Alignment of XeF₂ in 20 GW/cm²

Treat XeF₂ as a rigid linear rotor with B = 3.305 GHz. A nonresonant laser of 20 GW/cm², polarized linearly, acts on its polarizability anisotropy of 4.2 Å³ (B3LYP/def2-TZVPPD). The coupling is 0.3163 GHz per Å³·GW/cm². In units of B, rounded, with constants dropped and nuclear spin ignored,

H = J² − 8.04 cos²θ,

where θ is the angle between axis and field. The angular momentum J has projection M = 3 on the field. Bound the lowest energy E in this sector, and its ⟨cos²θ⟩. All claims are about this model, not about experiment.

Bounds, including derived ones and the tabulated min U and max U, are rounded outwards (lower ones down, upper ones up). Slacks come from the printed numbers.

Put c = cos θ and write the state's θ dependence as (1 − c²)^(3/2)f(c). Then H takes f to −(1 − c²)f″ + 8cf′ + (12 − 8.04c²)f. Dropping the derivatives gives E ≥ 3.96, from c = −1. The field-free state f = 1 has ⟨c⟩ = 0 and ⟨c²⟩ = 1/9, so E ≤ 11.10667.

For f = exp(∫W dc) the local energy is

U = 12 − 8.04c² + 8cW − (1 − c²)(W′ + W²),

and Barta's inequalities put E between its least and greatest values on [−1, 1]. The least is concave in W, so finding a good polynomial W is a convex problem.

W = 0.97c gives U = 11.03 − 0.2509c² + 0.9409c⁴, with minima 11.0133 at c = ±0.37.

W = 0.9658c − 0.0817c³ gives U ≈ 11.0342 − 0.03547c² + 0.191881c⁴ − 0.164487c⁶ + 0.006675c⁸, with minima 11.03240 at c = ±0.33 and 11.03280 at c = ±1.

W = 0.9654944c − 0.09393c³ + 0.0139c⁵ gives U ≈ 11.0345056 − 0.00093984c² + 0.01082721c⁴ − 0.03634137c⁶ + 0.03827484c⁸ − 0.00280446c¹⁰ + 0.00019321c¹², with minima 11.0344808 at c = ±0.24 and 11.0344822 at c = ±0.66.

In the table, Ritz's upper bound uses a polynomial f of one degree more than W. Degree 25 gives E ≤ 11.03451304, which is 0.0722 below the field-free state's energy. Slack is the distance from min U up to that bound, relative to 0.0722. The moments are those of the dual optimum, an uncertified distribution on the lowest points of U.

degree of W | min U | slack | max U | Ritz | ⟨c²⟩ | time
1 | 11.013 | 30% | 11.72 | 11.03479 | 0.137 | 40 ms
3 | 11.0324 | 2.9% | 11.049 | 11.03451331 | 0.131 | 60 ms
5 | 11.034480 | 0.046% | 11.0438 | 11.03451304 | 0.130 | 100 ms
7 | 11.0345100 | 0.0042% | 11.03464 | 11.03451304 | 0.130 | 200 ms

The state of degree 25 has ⟨c²⟩ = 0.130. Altogether 11.0345100 ≤ E ≤ 11.03451304, or about 36.47 GHz for XeF₂. Ritz's bound is at least as close as Barta's in every row.

E is concave in the coupling x = 8.04 of cos²θ, with slope −⟨cos²θ⟩. Lower bounds on either side (each from its own W), with the Ritz bound at x (rounded up), therefore enclose the slope. W of degree 1 gives E ≥ 11.405 at x = 5.04 and E ≥ 10.584 at 11.04, so (11.405 − 11.035)/3 ≤ ⟨cos²θ⟩ ≤ (11.035 − 10.584)/3, or 0.123 ≤ ⟨cos²θ⟩ ≤ 0.151. W of degree 3 gives E ≥ 11.1618 at x = 7.04 and E ≥ 10.8998 at 9.04, so (11.1618 − 11.0346)/1 ≤ ⟨cos²θ⟩ ≤ (11.0346 − 10.8998)/1, or 0.1272 ≤ ⟨cos²θ⟩ ≤ 0.1348. W of degree 7 gives E ≥ 11.0384123 at x = 8.01 and E ≥ 11.0306052 at 8.07, so (11.0384123 − 11.0345131)/0.03 ≤ ⟨cos²θ⟩ ≤ (11.0345131 − 11.0306052)/0.03, or 0.12997 ≤ ⟨cos²θ⟩ ≤ 0.13027.

Gaps and ratios use the printed bounds unless stated. Intermediate decimals and uncertified values are each rounded from full precision. The final lower bound is the table's at degree 7.